# Bounds from the two-particle reduced Hamiltonian: 5 electrons in 4 orbitals of CH₃CH₂···H···OCHO with H1 1.09 Å from C2 and 2.26 Å from O9

The reacting complex CH₃CH₂···H···OCHO, with H1 1.09 Å from C2 and 2.26 Å from O9, in a straight line. Its heavy atoms lie in the xy plane. We keep 5 electrons in 4 localized ROHF/6-31G orbitals of the doublet, and freeze the other 36. Filled in the mean field: 1 = σ(H1–C2), 2 = pz(O9). Half filled: 3 = p(O9). Empty: 4 = σ*(H1–C2).

H = Σ h_pq E_pq + ½ Σ (pq|rs) (E_pq E_rs − δ_qr E_ps), where E_pq = a†_p↑ a_q↑ + a†_p↓ a_q↓. It is defined by these rounded integrals, in units of 10 millihartree, with h_pq = h_qp and (pq|rs) = (qp|rs) = (rs|pq). Any others are zero.
h11 = −193, h22 = −242, h33 = −244, h44 = −107, h13 = 5, h14 = −12, h34 = −4
(11|11) = 68, (11|22) = 20, (11|33) = 21, (11|44) = 63, (22|22) = 73, (22|33) = 68, (22|44) = 21, (33|33) = 79, (33|44) = 22, (44|44) = 64
(14|14) = 16, (23|23) = 4
(11|13) = 3, (11|14) = 1, (11|34) = −1, (22|13) = −2, (22|14) = 3, (22|34) = 3, (33|13) = −3, (33|14) = 4, (33|34) = 4, (44|13) = 2, (44|14) = 2, (44|34) = −1
(13|14) = −1, (14|34) = 1

Proved bounds are rounded outwards, and the gaps between them come from the printed numbers. Means, estimates and other approximate numbers below are rounded one at a time, so a list of them can miss its exact total in the last digit, and one that shows as zero may just be small. The bounds and gains that are used to compare choices come from unrounded coefficients, so a proof with rounded ones can differ from them. Choices that are combined are tuned again together, so their gains do not simply add.

The aim is to bound the lowest energy E of 5 electrons from below, with a proof that diagonalizes only a two-particle matrix.

## A trial state

H is small enough to diagonalize numerically, so we use the ground state and its energy to choose a short trial state, allowing up to nine configurations and 36 determinants in all. For an upper bound, mix these configurations, where |22↑0⟩ means a†_1↑ a†_1↓ a†_2↑ a†_2↓ a†_3↑ acting on the vacuum, and so on:
φ1 = |22↑0⟩
φ2 = |02↑2⟩
The determinant |22↑0⟩ has the energy −2·193 − 2·242 − 244 + 68 + 73 + 4·20 + 2·21 + 2·68 − 4 = −719. By the Slater–Condon rules, the lower triangle of ⟨φi|H + 719|φj⟩ is
φ1: 0
φ2: 16, 174
Take ψ = 10 φ1 − φ2. Then ⟨ψ|H + 719|ψ⟩ = −146 and ⟨ψ|ψ⟩ = 101, so E ≤ −719 − 146/101 ≤ −720.44.

## Putting every pair in the lowest pair state

Each of N particles belongs to N − 1 pairs, so H is the sum over all pairs of M/(N − 1), where M = h(1) + h(2) + (N − 1) v(1, 2) is Coleman's reduced Hamiltonian for two particles, and v is the repulsion. If M's lowest eigenvalue is m, then M − m is a sum of projectors on pair states, each of which contributes the square of an operator that removes a pair. There are N(N − 1)/2 pairs, so E ≥ N m/2.

Write s12 for the singlet pair state of orbitals 1 and 2, t12 for their triplets, and so on. The diagonal of M is 2 h_pp + (N − 1)(pp|pp) for s_pp, and h_pp + h_qq + (N − 1)((pp|qq) ± (pq|pq)) for s_pq and t_pq. All eigenvalues below include the off-diagonal elements too, and were bounded in exact arithmetic.

With N = 5 electrons, the diagonal is
s11 −114, s12 −355, s13 −353, s14 16, s22 −192, s23 −198, s24 −265, s33 −172, s34 −263, s44 42
t12 −355, t13 −353, t14 −112, t23 −230, t24 −265, t34 −263
Its lowest singlet and triplet eigenvalues are at least −356.63 and −355.08, so E ≥ −2.5·356.63 = −891.575.

The same can be done with the 3 holes. The completely filled state has the energy −468. Holes repel each other as electrons do, and their one-particle matrix is minus the Fock matrix of that state, h′_pq = −h_pq − Σ_r (2 (pq|rr) − (pr|rq)):
h′11 = −67, h′22 = −45, h′33 = −53, h′44 = −153, h′13 = −4, h′14 = −5, h′34 = −4

With N = 3 holes, the diagonal is
s11 2, s12 −72, s13 −78, s14 −62, s22 56, s23 46, s24 −156, s33 52, s34 −162, s44 −178
t12 −72, t13 −78, t14 −126, t23 30, t24 −156, t34 −162
Its lowest singlet and triplet eigenvalues are at least −186.22 and −162.24, so E ≥ −468 − 1.5·186.22 = −747.33.

Holes do better, so go on with holes. The bound is still about 26.9 below the upper bound.

## Limits on how the pairs can be distributed

From now on let s12 and t12 also stand for the mean numbers of hole pairs in those states, and n1 for the mean number of holes in orbital 1. Counting pairs gives 2 n1 = 2 s11 + Σ_q (s1q + t1q), over q ≠ 1. The bound lets all 3 pairs sit in one state, which fermions can't do. None of these quantities can be negative:
- 1.5 − Σ s, summed over all singlet states, which is half the excess of the total spin squared over its least value.
- 1 − n_p + s_pp, 2 − n_p − n_q + 2 s_pq and 6 − 3 n_p − 3 n_q + 2 t_pq, from squaring the operators that add a pair of holes (the D condition).
- n_p − 2 s_pp, n_p + s_pq − t_pq and 3 n_p − 3 s_pq − t_pq, from squaring the operators that flip a spin in p, or move a particle from p to q without or with a spin matrix (the G condition).
Subtracting any positive multiples of them from H only lowers it, and changes only the diagonal of M and a constant. Subtracting x s_pq or x t_pq lowers that element by 2x, and subtracting x n_p lowers each element by x for each of its particles in p.

Optimizing all 45 quantities together shows that they could raise the bound to about −727.34 (computed, not proved), and we look for a short proof that comes close to that. We add a few quantities at a time, and stop when the rest would close little of the gap to the upper bound.

## Round 1

The bound so far would be reached by about these numbers of pairs, after sharing out any under 0.1 among the rest:
s34 = 0.31, s44 = 2.69
They imply n ≈ (0.00, 0.00, 0.16, 2.85), against (0.02, 0.00, 1.00, 1.98) in ψ. That puts more than two holes in orbital 4. By itself a quantity can help only if it is negative for these numbers, and it can be used most heavily if it is nearly zero in ψ. Each table has a selection of the quantities not yet subtracted. Of those that are clearly negative, it has up to seven that are most negative compared with their effect on M, and any with Σ s. Of those that are clearly positive, it has the one that is smallest in ψ. The last column is what each quantity would add alone, with the best multiples (computed, not proved).

| quantity | for these numbers | in ψ | gain |
| --- | --- | --- | --- |
| 1.5 − Σ s | −1.50 | 0.00 | 18.0 |
| 1 − n3 + s33 | 0.85 | 0.00 | 0.0 |
| n4 − 2 s44 | −2.54 | 0.00 | 13.7 |
| 2 − n1 − n4 + 2 s14 | −0.85 | 0.00 | 13.7 |
| 6 − 3 n1 − 3 n4 + 2 t14 | −2.54 | 0.00 | 13.8 |
| 2 − n2 − n4 + 2 s24 | −0.85 | 0.02 | 5.7 |
| 6 − 3 n2 − 3 n4 + 2 t24 | −2.54 | 0.06 | 12.9 |
| 6 − 3 n3 − 3 n4 + 2 t34 | −3.00 | 0.03 | 17.2 |

Optimizing these together, and leaving out those that add little, leads us to subtract
5.8(1.5 − Σ s) + 15.3(2 − n1 − n4 + 2 s14)

This leaves the constant 39.3 to pay, and the diagonal of M becomes
s11 44.2, s12 −45.1, s13 −51.1, s14 −81, s22 67.6, s23 57.6, s24 −129.1, s33 63.6, s34 −135.1, s44 −135.8
t12 −56.7, t13 −62.7, t14 −95.4, t23 30, t24 −140.7, t34 −146.7
Its lowest singlet and triplet eigenvalues are at least −146.93 and −146.9, so E ≥ −468 − 1.5·146.93 − 39.3 = −727.695.

## Where the slack is

As we saw, all the quantities together give about −727.34. They only change the diagonal of M. The full D, Q and G conditions, whose squares also mix different orbitals, would give about −720.53 with the same limit on the spin (both computed, not proved).

The lower bound is at most 7.26 below the upper bound. Evaluating each nonnegative part in ψ shows where that slack lies.

| part | slack |
| --- | --- |
| 5.8(1.5 − Σ s) | 0.00 |
| 15.3(2 − n1 − n4 + 2 s14) | 0.00 |
| the pairs above the lowest eigenvalue of M | 7.25 |
| rounding of the total and of the rows above | 0.01 |

## Result

So, rounding outwards, −727.70 ≤ E ≤ −720.44 is proved for this Hamiltonian. The window is 7.26 wide (about 73 millihartree). Diagonalizing in floating point gives E ≈ −720.53, which isn't part of the proof.

# The same method for 5 electrons in 4 orbitals of CH₃CH₂···H···OCHO with H1 1.21 Å from C2 and 1.37 Å from O9

The reacting complex CH₃CH₂···H···OCHO, with H1 1.21 Å from C2 and 1.37 Å from O9, in a straight line. Its heavy atoms lie in the xy plane. We keep 5 electrons in 4 localized ROHF/6-31G orbitals of the doublet, and freeze the other 36. Filled in the mean field: 1 = σ(C2–H1–O9), 2 = pz(O9). Half filled: 3 = sp(C2) + p(O9). Empty: 4 = σ*(H1–C2).

H = Σ h_pq E_pq + ½ Σ (pq|rs) (E_pq E_rs − δ_qr E_ps), where E_pq = a†_p↑ a_q↑ + a†_p↓ a_q↓. It is defined by these rounded integrals, in units of 10 millihartree, with h_pq = h_qp and (pq|rs) = (qp|rs) = (rs|pq). Any others are zero.
h11 = −228, h22 = −259, h33 = −243, h44 = −139, h13 = 33, h14 = −15, h34 = −21
(11|11) = 58, (11|22) = 34, (11|33) = 41, (11|44) = 59, (22|22) = 73, (22|33) = 60, (22|44) = 33, (33|33) = 62, (33|44) = 40, (44|44) = 64
(12|12) = 1, (13|13) = 11, (14|14) = 14, (23|23) = 3, (24|24) = 1, (34|34) = 6
(11|13) = 7, (11|14) = 6, (11|34) = −1, (22|13) = −15, (22|14) = 2, (22|34) = 11, (33|13) = −12, (33|14) = 1, (33|34) = 9, (44|13) = 7, (44|14) = 6, (44|34) = −2
(12|23) = −1, (13|14) = −2, (13|34) = −7, (14|34) = 4, (23|24) = 1

The aim is to bound the lowest energy E of 5 electrons from below, with a proof that diagonalizes only a two-particle matrix.

## A trial state

H is small enough to diagonalize numerically, so we use the ground state and its energy to choose a short trial state, allowing up to nine configurations and 36 determinants in all. For an upper bound, mix these configurations, where |22↑0⟩ means a†_1↑ a†_1↓ a†_2↑ a†_2↓ a†_3↑ acting on the vacuum, and so on:
φ1 = |22↑0⟩
φ2 = |02↑2⟩
φ3 = |↑2↑↓⟩ − 2|↑2↓↑⟩ + |↓2↑↑⟩
φ4 = |↑202⟩
The determinant |22↑0⟩ has the energy −2·228 − 2·259 − 243 + 58 + 73 + 4·34 + 2·41 + 2·60 − 2·1 − 11 − 3 = −764. By the Slater–Condon rules, the lower triangle of ⟨φi|H + 764|φj⟩ is
φ1: 0
φ2: 14, 183
φ3: 21, −21, 555
φ4: −4, 14, −9, 178
Take ψ = 50 φ1 − 4 φ2 − 2 φ3 + φ4. Then ⟨ψ|H + 764|ψ⟩ = −5286 and ⟨ψ|ψ⟩ = 2541, so E ≤ −764 − 5286/2541 ≤ −766.08.

## Putting every pair in the lowest pair state

All eigenvalues below include the off-diagonal elements too, and were bounded in exact arithmetic.

With N = 5 electrons, the diagonal is
s11 −224, s12 −347, s13 −263, s14 −75, s22 −226, s23 −250, s24 −262, s33 −238, s34 −198, s44 −22
t12 −355, t13 −351, t14 −187, t23 −274, t24 −270, t34 −246
Its lowest singlet and triplet eigenvalues are at least −357.31 and −361.12, so E ≥ −2.5·361.12 = −902.8.

The same can be done with the 3 holes. The completely filled state has the energy −485. Holes repel each other as electrons do, and their one-particle matrix is minus the Fock matrix of that state, h′_pq = −h_pq − Σ_r (2 (pq|rr) − (pr|rq)):
h′11 = −72, h′22 = −63, h′33 = −81, h′44 = −168, h′13 = −9, h′14 = −10, h′34 = −7

With N = 3 holes, the diagonal is
s11 −28, s12 −65, s13 −49, s14 −94, s22 20, s23 −18, s24 −163, s33 −38, s34 −157, s44 −208
t12 −69, t13 −93, t14 −150, t23 −30, t24 −167, t34 −181
Its lowest singlet and triplet eigenvalues are at least −217.66 and −181.76, so E ≥ −485 − 1.5·217.66 = −811.49.

Holes do better, so go on with holes. The bound is still about 45.4 below the upper bound.

## Limits on how the pairs can be distributed

From now on let s12 and t12 also stand for the mean numbers of hole pairs in those states, and n1 for the mean number of holes in orbital 1. Counting pairs gives 2 n1 = 2 s11 + Σ_q (s1q + t1q), over q ≠ 1. None of these quantities can be negative:
- 1.5 − Σ s, summed over all singlet states, which is half the excess of the total spin squared over its least value.
- 1 − n_p + s_pp, 2 − n_p − n_q + 2 s_pq and 6 − 3 n_p − 3 n_q + 2 t_pq, from squaring the operators that add a pair of holes (the D condition).
- n_p − 2 s_pp, n_p + s_pq − t_pq and 3 n_p − 3 s_pq − t_pq, from squaring the operators that flip a spin in p, or move a particle from p to q without or with a spin matrix (the G condition).
Subtracting x s_pq or x t_pq lowers that element by 2x, and subtracting x n_p lowers each element by x for each of its particles in p.

Optimizing all 45 quantities together shows that they could raise the bound to about −779.32 (computed, not proved), and we look for a short proof that comes close to that.

## Round 1

The bound so far would be reached by about these numbers of pairs, after sharing out any under 0.1 among the rest:
s34 = 0.19, s44 = 2.81
They imply n ≈ (0.00, 0.00, 0.10, 2.91), against (0.02, 0.00, 1.00, 1.98) in ψ. That puts more than two holes in orbital 4. The last column is what each quantity would add alone, with the best multiples (computed, not proved).

| quantity | for these numbers | in ψ | gain |
| --- | --- | --- | --- |
| 1.5 − Σ s | −1.50 | 0.00 | 26.9 |
| 1 − n3 + s33 | 0.91 | 0.00 | 0.0 |
| n4 − 2 s44 | −2.72 | 0.01 | 31.7 |
| 2 − n1 − n4 + 2 s14 | −0.91 | 0.00 | 14.7 |
| 6 − 3 n1 − 3 n4 + 2 t14 | −2.72 | 0.02 | 30.7 |
| 2 − n2 − n4 + 2 s24 | −0.91 | 0.02 | 10.8 |
| 6 − 3 n2 − 3 n4 + 2 t24 | −2.72 | 0.07 | 28.4 |
| 6 − 3 n3 − 3 n4 + 2 t34 | −3.00 | 0.02 | 26.0 |

Optimizing these together, and leaving out those that add little, leads us to subtract
14.9(n4 − 2 s44)

This leaves the constant 0 to pay, and the diagonal of M becomes
s11 −28, s12 −65, s13 −49, s14 −108.9, s22 20, s23 −18, s24 −177.9, s33 −38, s34 −171.9, s44 −178.2
t12 −69, t13 −93, t14 −164.9, t23 −30, t24 −181.9, t34 −195.9
Its lowest singlet and triplet eigenvalues are at least −196.52 and −196.6, so E ≥ −485 − 1.5·196.6 = −779.9.

## Where the slack is

As we saw, all the quantities together give about −779.32. They only change the diagonal of M. The full D, Q and G conditions, whose squares also mix different orbitals, would give about −766.31 with the same limit on the spin (both computed, not proved).

The lower bound is at most 13.82 below the upper bound.

| part | slack |
| --- | --- |
| 14.9(n4 − 2 s44) | 0.14 |
| the pairs above the lowest eigenvalue of M | 13.68 |

## Result

So −779.90 ≤ E ≤ −766.08 is proved for this Hamiltonian. The window is 13.82 wide (about 138 millihartree). Diagonalizing in floating point gives E ≈ −766.18, which isn't part of the proof.

# The same method for 5 electrons in 4 orbitals of CH₃CH₂···H···OCHO with H1 1.32 Å from C2 and 1.20 Å from O9

The reacting complex CH₃CH₂···H···OCHO, with H1 1.32 Å from C2 and 1.20 Å from O9, in a straight line. Its heavy atoms lie in the xy plane. We keep 5 electrons in 4 localized ROHF/6-31G orbitals of the doublet, and freeze the other 36. Filled in the mean field: 1 = σ(H1–O9), 2 = pz(O9). Half filled: 3 = sp(C2) + p(O9). Empty: 4 = σ*(C2–H1–O9).

H = Σ h_pq E_pq + ½ Σ (pq|rs) (E_pq E_rs − δ_qr E_ps), where E_pq = a†_p↑ a_q↑ + a†_p↓ a_q↓. It is defined by these rounded integrals, in units of 10 millihartree, with h_pq = h_qp and (pq|rs) = (qp|rs) = (rs|pq). Any others are zero.
h11 = −280, h22 = −264, h33 = −188, h44 = −160, h13 = 37, h14 = −9, h34 = 41
(11|11) = 63, (11|22) = 53, (11|33) = 43, (11|44) = 57, (22|22) = 71, (22|33) = 35, (22|44) = 42, (33|33) = 46, (33|44) = 48, (44|44) = 63
(12|12) = 3, (13|13) = 13, (14|14) = 13, (23|23) = 1, (24|24) = 1, (34|34) = 11
(11|13) = −9, (11|14) = −2, (11|34) = −11, (22|13) = −16, (22|14) = 8, (22|34) = −13, (33|13) = 3, (33|14) = 1, (33|34) = 3, (44|13) = 1, (44|14) = −8, (44|34) = −4
(12|23) = −2, (12|24) = 1, (13|14) = −7, (13|34) = 9, (23|24) = −1

The aim is to bound the lowest energy E of 5 electrons from below, with a proof that diagonalizes only a two-particle matrix.

## A trial state

H is small enough to diagonalize numerically, so we use the ground state and its energy to choose a short trial state, allowing up to nine configurations and 36 determinants in all. For an upper bound, mix these configurations, where |22↑0⟩ means a†_1↑ a†_1↓ a†_2↑ a†_2↓ a†_3↑ acting on the vacuum, and so on:
φ1 = |22↑0⟩
φ2 = |↑2↑↓⟩ − 2|↑2↓↑⟩ + |↓2↑↑⟩
φ3 = |02↑2⟩
φ4 = |022↑⟩
The determinant |22↑0⟩ has the energy −2·280 − 2·264 − 188 + 63 + 71 + 4·53 + 2·43 + 2·35 − 2·3 − 13 − 1 = −794. By the Slater–Condon rules, the lower triangle of ⟨φi|H + 794|φj⟩ is
φ1: 0
φ2: −27, 666
φ3: 13, 27, 212
φ4: 7, −33, −15, 153
Take ψ = 50 φ1 + 2 φ2 − 3 φ3 − 2 φ4. Then ⟨ψ|H + 794|ψ⟩ = −5756 and ⟨ψ|ψ⟩ = 2537, so E ≤ −794 − 5756/2537 ≤ −796.26.

## Putting every pair in the lowest pair state

All eigenvalues below include the off-diagonal elements too, and were bounded in exact arithmetic.

With N = 5 electrons, the diagonal is
s11 −308, s12 −320, s13 −244, s14 −160, s22 −244, s23 −308, s24 −252, s33 −192, s34 −112, s44 −68
t12 −344, t13 −348, t14 −264, t23 −316, t24 −260, t34 −200
Its lowest singlet and triplet eigenvalues are at least −361.28 and −360.9, so E ≥ −2.5·361.28 = −903.2.

The same can be done with the 3 holes. The completely filled state has the energy −513. Holes repel each other as electrons do, and their one-particle matrix is minus the Fock matrix of that state, h′_pq = −h_pq − Σ_r (2 (pq|rr) − (pr|rq)):
h′11 = −60, h′22 = −62, h′33 = −85, h′44 = −172, h′13 = −3, h′14 = 11

With N = 3 holes, the diagonal is
s11 6, s12 −10, s13 −33, s14 −92, s22 18, s23 −75, s24 −148, s33 −78, s34 −139, s44 −218
t12 −22, t13 −85, t14 −144, t23 −79, t24 −152, t34 −183
Its lowest singlet and triplet eigenvalues are at least −225.83 and −183.27, so E ≥ −513 − 1.5·225.83 = −851.745.

Holes do better, so go on with holes. The bound is still about 55.5 below the upper bound.

## Limits on how the pairs can be distributed

From now on let s12 and t12 also stand for the mean numbers of hole pairs in those states, and n1 for the mean number of holes in orbital 1. Counting pairs gives 2 n1 = 2 s11 + Σ_q (s1q + t1q), over q ≠ 1. None of these quantities can be negative:
- 1.5 − Σ s, summed over all singlet states, which is half the excess of the total spin squared over its least value.
- 1 − n_p + s_pp, 2 − n_p − n_q + 2 s_pq and 6 − 3 n_p − 3 n_q + 2 t_pq, from squaring the operators that add a pair of holes (the D condition).
- n_p − 2 s_pp, n_p + s_pq − t_pq and 3 n_p − 3 s_pq − t_pq, from squaring the operators that flip a spin in p, or move a particle from p to q without or with a spin matrix (the G condition).
Subtracting x s_pq or x t_pq lowers that element by 2x, and subtracting x n_p lowers each element by x for each of its particles in p.

Optimizing all 45 quantities together shows that they could raise the bound to about −806.61 (computed, not proved), and we look for a short proof that comes close to that.

## Round 1

The bound so far would be reached by about these numbers of pairs, after sharing out any under 0.1 among the rest:
s44 = 3
They imply n ≈ (0.00, 0.00, 0.00, 3.00), against (0.02, 0.00, 1.00, 1.98) in ψ. That puts more than two holes in orbital 4. The last column is what each quantity would add alone, with the best multiples (computed, not proved).

| quantity | for these numbers | in ψ | gain |
| --- | --- | --- | --- |
| 1.5 − Σ s | −1.50 | 0.00 | 31.9 |
| 1 − n3 + s33 | 1.00 | 0.00 | 0.0 |
| n4 − 2 s44 | −3.00 | 0.01 | 41.0 |
| 2 − n1 − n4 + 2 s14 | −1.00 | 0.00 | 15.8 |
| 6 − 3 n1 − 3 n4 + 2 t14 | −3.00 | 0.02 | 37.8 |
| 2 − n2 − n4 + 2 s24 | −1.00 | 0.02 | 15.1 |
| 6 − 3 n2 − 3 n4 + 2 t24 | −3.00 | 0.05 | 36.2 |
| 2 − n3 − n4 + 2 s34 | −1.00 | 0.02 | 9.8 |

Optimizing these together, and leaving out those that add little, leads us to subtract
24.4(1.5 − Σ s) + 18(2 − n3 − n4 + 2 s34)

This leaves the constant 72.6 to pay, and the diagonal of M becomes
s11 54.8, s12 38.8, s13 33.8, s14 −25.2, s22 66.8, s23 −8.2, s24 −81.2, s33 6.8, s34 −126.2, s44 −133.2
t12 −22, t13 −67, t14 −126, t23 −61, t24 −134, t34 −147
Its lowest singlet and triplet eigenvalues are at least −147.38 and −147.33, so E ≥ −513 − 1.5·147.38 − 72.6 = −806.67.

## Where the slack is

As we saw, all the quantities together give about −806.61. They only change the diagonal of M. The full D, Q and G conditions, whose squares also mix different orbitals, would give about −796.47 with the same limit on the spin (both computed, not proved).

The lower bound is at most 10.41 below the upper bound.

| part | slack |
| --- | --- |
| 24.4(1.5 − Σ s) | 0.00 |
| 18(2 − n3 − n4 + 2 s34) | 0.35 |
| the pairs above the lowest eigenvalue of M | 10.05 |
| rounding of the total and of the rows above | 0.01 |

## Result

So −806.67 ≤ E ≤ −796.26 is proved for this Hamiltonian. The window is 10.41 wide (about 104 millihartree). Diagonalizing in floating point gives E ≈ −796.34, which isn't part of the proof.